NH₃⁹⁺ as a kite: a lower bound from the local energy, built term by term

An electron moves around these fixed nuclei, with positions (x, y, z) in bohr:
  1: charge 7 at (0.007, 0, 0)
  2: charge 1 at (−1.073, 0, 0)
  3: charge 1 at (−0.713, 0.36, 0)
  4: charge 1 at (−0.713, −0.36, 0)
E is the ground-state energy. In atomic units, without the constant repulsion between the nuclei, H = −∇²/2 + V, where V is the sum over the nuclei of −(charge)/(distance from the nucleus). Write Δ for ∇².
A variational calculation with many Gaussians gives E ≈ −27.924 (computed). The task is to prove a lower bound without a basis set.

Terms that are alike share a coefficient, and are written as sums:
  Σ is over all the nuclei
  Σ_A is over nucleus 1
  Σ_B is over nucleus 2
  Σ_C is over nuclei 3 and 4
  Σ_K is over the pairs (2, 3) and (2, 4), 0.51 apart
  Σ_L is over the pair (3, 4), 0.72 apart
  Σ_M is over the pairs (1, 3) and (1, 4), 0.80 apart
  Σ_N is over the pair (1, 2), 1.1 apart
Inside a sum, a is the electron's distance from the first nucleus and b from the second. So |∇a| = 1 and Δa = 2/a, and c = ∇a·∇b is the cosine of the angle between the directions to the two nuclei. Also r² = x² + y² + z².

The local energy of φ = exp(−S) is
  W = Hφ/φ = V + ΔS/2 − |∇S|²/2.
For any state ψ, integration by parts gives ⟨ψ|H − W|ψ⟩ = ∫|∇ψ − ψ∇φ/φ|²/2 ≥ 0, so E ≥ inf W (Barta's inequality). Here S must be finite inside the region. It may have cusps, but no kink across a surface, which would add a delta function to W. W is concave in the coefficients of S, so optimizing them is a convex problem with one constraint for each configuration, and only a few constraints are active. Adding a multiple of f to S changes W at the rate Δf/2 − ∇S·∇f. It can raise the best bound by at most its coefficient times the sum of these rates, weighted by the active constraints' Lagrange multipliers. Limits are for ε → 0⁺. Where W diverges, the constraint is that its leading coefficient is not negative, and the rates are those of that coefficient. The rates use the printed coefficients. Multipliers and optimized values are only computed. The multipliers add up to 1, apart from those where W diverges, and negligible ones are left out. “Proved” means that W ≥ the bound was verified for all configurations by interval arithmetic on boxes, with 1/r as a coordinate far away, and with each pole bounded through its coefficient. Proved bounds are rounded down, and the gaps and their percentages come from the bounds and E as printed.

Start with S = α Σ_A(a) + β Σ_B(a) + γ Σ_C(a), a product of orbitals on all the nuclei. W's poles at the nuclei must not be negative, so α ≥ 7, β ≥ 1 and γ ≥ 1. But far away all the ∇a are parallel, so |∇S|² tends to at least 100, and the best bound is only −50. S needs each cusp only near its own nucleus.

Each new term comes from a scan of simple ones, with additive constants sized from the variational calculation. Every candidate in turn is added, with all the coefficients roughly optimized, and one is picked by how close its bound comes to the computed E, with a penalty for a long formula. The other candidates shown are sampled afterwards, favouring those that gain, but leaving out any that beat it or nearly tie. Pairs of the candidates shown are tried too, though some may be skipped. A pair is kept only if it looks clearly better than those tried that include the term picked and have no tiny coefficient. The search also tries dropping a term that it added earlier, or changing any additive constant in it. These tries are reported only when they are adopted.

Round 1. About 300 candidates are tried for a term δf, including these:
  f = Σ_B(ln(0.5 + a)), Δf = Σ_B(2/(a(0.5 + a)) − 1/(0.5 + a)²).
  f = ln(5 Σ_A(exp(−4a)) + Σ_B(exp(−4a)) + Σ_C(exp(−4a))).
  f = ln(0.03 Σ_A(exp(−4a)) + Σ_B(exp(−4a)) + Σ_C(exp(−4a))).
  f = Σ_B(ln(0.2 + a)), Δf = Σ_B(2/(a(0.2 + a)) − 1/(0.2 + a)²).
With all the coefficients optimized again:
  f | best δ | bound
  Σ_B(ln(0.5 + a)) | 0.33 | −46.36
  ln(5 Σ_A(exp(−4a)) + Σ_B(exp(−4a)) + Σ_C(exp(−4a))) | −0.44 | −28.12
  ln(0.03 Σ_A(exp(−4a)) + Σ_B(exp(−4a)) + Σ_C(exp(−4a))) | −0.69 | −29.84
  Σ_B(ln(0.2 + a)) | 0.091 | −46.42
Keep ln(5 Σ_A(exp(−4a)) + Σ_B(exp(−4a)) + Σ_C(exp(−4a))), so that S = α Σ_A(a) + β Σ_B(a) + γ Σ_C(a) + δ ln(5 Σ_A(exp(−4a)) + Σ_B(exp(−4a)) + Σ_C(exp(−4a))).
With δ = −0.4, γ = −0.03, β = 0.12 and α = 5.452, E ≥ −28.122 is proved, which leaves a gap of 0.20 to the computed E.
At the optimum, the active constraints are:
  (1) (−0.17, 0, 0.18), 0.25 from nucleus 1: multiplier 0.44
  (2) (0.097, 0, 0), 0.090 from nucleus 1: multiplier 0.41
  (3) (−0.12, 0.19, 0), 0.23 from nucleus 1: multiplier 0.15

Round 2. About 300 candidates are tried for a term ηf, including these:
  f = (x³ − 3xy²)/(0.01 + r²)², Δf = −36x³/(0.01 + r²)³ + 108xy²/(0.01 + r²)³ + 24r²x³/(0.01 + r²)⁴ − 72r²xy²/(0.01 + r²)⁴.
  f = x/(0.03 + r²), Δf = 8r²x/(0.03 + r²)³ − 10x/(0.03 + r²)².
  f = z²/(0.03 + r²)², Δf = 2/(0.03 + r²)² − 28z²/(0.03 + r²)³ + 24r²z²/(0.03 + r²)⁴.
  f = Σ_M(a/(0.5 + b)), Δf = Σ_M(2/(a(0.5 + b)) − 2a/(b(0.5 + b)²) − 2c/(0.5 + b)² + 2a/(0.5 + b)³).
  f = Σ_C(1/(0.03 + a²)), Δf = Σ_C(8a²/(0.03 + a²)³ − 6/(0.03 + a²)²).
  f = ln(Σ(a)), for which, with m for the sum, ∇m = Σ((1)∇a), Δm = Σ(2/a) and Δf = Δm/m − |∇m|²/m².
With all the coefficients optimized again:
  f | rates at (1), (2), (3) | weighted sum | best η | bound
  (x³ − 3xy²)/(0.01 + r²)² | 92, −1700, −370 | −710 | −0.000014 | −28.111
  x/(0.03 + r²) | 29, −350, 35 | −130 | −0.0012 | −28.016
  z²/(0.03 + r²)² | −60, 640, 150 | 260 | 0.000046 | −28.108
  Σ_M(a/(0.5 + b)) | −5.5, 5.4, −4.6 | −0.90 | −0.092 | −28.060
  Σ_C(1/(0.03 + a²)) | −21, 37, −27 | 1.9 | 0.0022 | −28.117
  ln(Σ(a)) | 3.4, −5.1, 2.5 | −0.22 | −0.15 | −28.111
Keep x/(0.03 + r²), so that S = α Σ_A(a) + β Σ_B(a) + γ Σ_C(a) + δ ln(5 Σ_A(exp(−4a)) + Σ_B(exp(−4a)) + Σ_C(exp(−4a))) + ηx/(0.03 + r²).
With η = −0.0012, δ = −0.373, γ = 0.018, β = 0.066 and α = 5.539, E ≥ −28.018 is proved, which leaves a gap of 0.094.
At the optimum, the active constraints are:
  (1) (−0.02, 0.001, 0.157), 0.16 from nucleus 1: multiplier 0.501
  (2) (0.016, 0.172, 0), 0.17 from nucleus 1: multiplier 0.43
  (3) (−1.3, 0, 0), 0.23 from nucleus 2: multiplier 0.03
  (4) (0.03, 0, 0), 0.023 from nucleus 1: multiplier 0.03
  (5) (−0.07, 0, 0.08), 0.11 from nucleus 1: multiplier 0.009

Round 3. About 300 candidates are tried for a term ζf, including these:
  f = ln(Σ_A(exp(−8a)) + Σ_B(exp(−8a)) + 0.03 Σ_C(exp(−8a))).
  f = ln(Σ(1/(1 + a)⁴)), for which, with m for the sum, ∇m = Σ((−4/(1 + a)⁵)∇a), Δm = Σ(20/(1 + a)⁶ − 8/(a(1 + a)⁵)) and Δf = Δm/m − |∇m|²/m².
  f = x²/(0.1 + r²), Δf = 2/(0.1 + r²) − 14x²/(0.1 + r²)² + 8r²x²/(0.1 + r²)³.
  f = Σ_M(1/(a + b)), Δf = Σ_M(−2/(a(a + b)²) − 2/(b(a + b)²) + 4(1 + c)/(a + b)³).
  f = Σ_M((a − b)⁴), Δf = Σ_M(8(a − b)³/a − 8(a − b)³/b + 24(1 − c)(a − b)²).
  f = ln(Σ_A(exp(−6a)) + Σ_B(exp(−6a)) + 1.5 Σ_C(exp(−6a))).
  f = Σ_M(ln(a + b)), Δf = Σ_M(2/(a(a + b)) + 2/(b(a + b)) − 2(1 + c)/(a + b)²).
The rates are left out, because not all their weighted sums are reliable.
With all the coefficients optimized again:
  f | best ζ | bound
  ln(Σ_A(exp(−8a)) + Σ_B(exp(−8a)) + 0.03 Σ_C(exp(−8a))) | −0.045 | −27.999
  ln(Σ(1/(1 + a)⁴)) | 0.0061 | −28.012
  x²/(0.1 + r²) | 0.00080 | −28.012
  Σ_M(1/(a + b)) | 0.0072 | −28.005
  Σ_M((a − b)⁴) | 0.00086 | −28.014
  ln(Σ_A(exp(−6a)) + Σ_B(exp(−6a)) + 1.5 Σ_C(exp(−6a))) | 0.030 | −27.990
  Σ_M(ln(a + b)) | −0.019 | −28.004
Keep ln(Σ_A(exp(−6a)) + Σ_B(exp(−6a)) + 1.5 Σ_C(exp(−6a))), so that S = α Σ_A(a) + β Σ_B(a) + γ Σ_C(a) + δ ln(5 Σ_A(exp(−4a)) + Σ_B(exp(−4a)) + Σ_C(exp(−4a))) + ηx/(0.03 + r²) + ζ ln(Σ_A(exp(−6a)) + Σ_B(exp(−6a)) + 1.5 Σ_C(exp(−6a))).
With ζ = 0.03, η = −0.0013, δ = −0.426, γ = 0.02, β = 0.063 and α = 5.506, E ≥ −27.993 is proved, which leaves a gap of 0.069.
At the optimum, the active constraints are:
  (1) (0.061, 0.167, 0.003), 0.18 from nucleus 1: multiplier 0.616
  (2) (−0.25, 0.12, 0.25), 0.38 from nucleus 1: multiplier 0.2
  (3) (−0.07, 0, 0.06), 0.098 from nucleus 1: multiplier 0.15
  (4) (0.028, 0, 0), 0.021 from nucleus 1: multiplier 0.03
  (5) (−1.3, 0, 0), 0.23 from nucleus 2: multiplier 0.004

Round 4. About 290 candidates are tried for a term κf, including these:
  f = Σ_A(1/(0.03 + a²)), Δf = Σ_A(8a²/(0.03 + a²)³ − 6/(0.03 + a²)²).
  f = Σ_M(a/(a + b)), Δf = Σ_M(2/(a(a + b)) − 2(2 + c)/(a + b)² − 2a/(b(a + b)²) + 4a(1 + c)/(a + b)³).
  f = Σ_C(√(0.1 + a²)), Δf = Σ_C(3/√(0.1 + a²) − a²/((0.1 + a²)√(0.1 + a²))).
  f = Σ_M(ln(a + b)).
One more from the sample is left out, because its weighted sum of rates is unreliable.
With all the coefficients optimized again:
  f | rates at (1), (2), (3), (4), (5) | weighted sum | best κ | bound
  Σ_A(1/(0.03 + a²)) | 410, 180, −440, −2900, 6.4 | 140 | 0.000069 | −27.986
  Σ_M(a/(a + b)) | −3.35, −7.59, 4.69, 88.8, 1.11 | −0.21 | no gain (meaning under about 1% of what is left to gain)
  Σ_C(√(0.1 + a²)) | −3.57, 5.04, 10.7, −9.49, −8.09 | 0.097 | 0.085 | −27.988
  Σ_M(ln(a + b)) | −8.6, −4.1, 21, 78, −12 | −0.68 | −0.028 | −27.979
Keep Σ_M(ln(a + b)), so that S = α Σ_A(a) + β Σ_B(a) + γ Σ_C(a) + δ ln(5 Σ_A(exp(−4a)) + Σ_B(exp(−4a)) + Σ_C(exp(−4a))) + ηx/(0.03 + r²) + ζ ln(Σ_A(exp(−6a)) + Σ_B(exp(−6a)) + 1.5 Σ_C(exp(−6a))) + κ Σ_M(ln(a + b)).
With κ = −0.03, ζ = 0.05, η = −0.0004, δ = −0.61, γ = 0.04, β = 0.0548 and α = 4.973, E ≥ −27.983 is proved, which leaves a gap of 0.059.
At the optimum, the active constraints are:
  (1) (0.176, 0, 0), 0.17 from nucleus 1: multiplier 0.38
  (2) (−0.11, 0, 0.24), 0.27 from nucleus 1: multiplier 0.29
  (3) (−0.11, 0, 0), 0.12 from nucleus 1: multiplier 0.18
  (4) (−0.21, 0.28, 0), 0.35 from nucleus 1: multiplier 0.13
  (5) (0.021, 0, 0), 0.014 from nucleus 1: multiplier 0.02

Round 5. About 290 candidates are tried for a term νf, including these:
  f = Σ_M((a − b)³), Δf = Σ_M(−6a²/b + 30a + 6b²/a − 30b − 12ac + 12bc).
  f = Σ_L(ab/(a + b)), Δf = Σ_L(2a/(b(a + b)) + 2b/(a(a + b)) + 2c/(a + b) − 2a(2 + c)/(a + b)² − 2b(2 + c)/(a + b)² + 4ab(1 + c)/(a + b)³).
  f = Σ_N(ln(0.1 + (a − b)²)), Δf = Σ_N(4(a − b)/(a(0.1 + (a − b)²)) − 4(a − b)/(b(0.1 + (a − b)²)) + 4(1 − c)/(0.1 + (a − b)²) + 8(a − b)²(c − 1)/(0.1 + (a − b)²)²).
  f = Σ_M((a − b)²), Δf = Σ_M(12 − 4a/b − 4b/a − 4c).
  f = Σ_K(ab/(0.5 + a + b)), Δf = Σ_K(2a/(b(0.5 + a + b)) + 2b/(a(0.5 + a + b)) + 2c/(0.5 + a + b) − 2a(2 + c)/(0.5 + a + b)² − 2b(2 + c)/(0.5 + a + b)² + 4ab(1 + c)/(0.5 + a + b)³).
The rates are left out, because not all their weighted sums are reliable.
With all the coefficients optimized again:
  f | best ν | bound
  Σ_M((a − b)³) | 0.0079 | −27.957
  Σ_L(ab/(a + b)) | no gain
  Σ_N(ln(0.1 + (a − b)²)) | 0.014 | −27.975
  Σ_M((a − b)²) | −0.020 | −27.958
  Σ_K(ab/(0.5 + a + b)) | no gain
Keep Σ_M((a − b)³), so that S = α Σ_A(a) + β Σ_B(a) + γ Σ_C(a) + δ ln(5 Σ_A(exp(−4a)) + Σ_B(exp(−4a)) + Σ_C(exp(−4a))) + ηx/(0.03 + r²) + ζ ln(Σ_A(exp(−6a)) + Σ_B(exp(−6a)) + 1.5 Σ_C(exp(−6a))) + κ Σ_M(ln(a + b)) + ν Σ_M((a − b)³).
With ν = 0.008, κ = −0.044, ζ = 0.042, η = 0.00006, δ = −0.51, γ = 0.08, β = 0.028 and α = 5.3217, E ≥ −27.958 is proved, which leaves a gap of 0.034.

In all, S = 5.3217 Σ_A(a) + 0.028 Σ_B(a) + 0.08 Σ_C(a) − 0.51 ln(5 Σ_A(exp(−4a)) + Σ_B(exp(−4a)) + Σ_C(exp(−4a))) + 0.00006x/(0.03 + r²) + 0.042 ln(Σ_A(exp(−6a)) + Σ_B(exp(−6a)) + 1.5 Σ_C(exp(−6a))) − 0.044 Σ_M(ln(a + b)) + 0.008 Σ_M((a − b)³)
gives E ≥ −27.958. The gap is 0.12% of the binding energy, −E.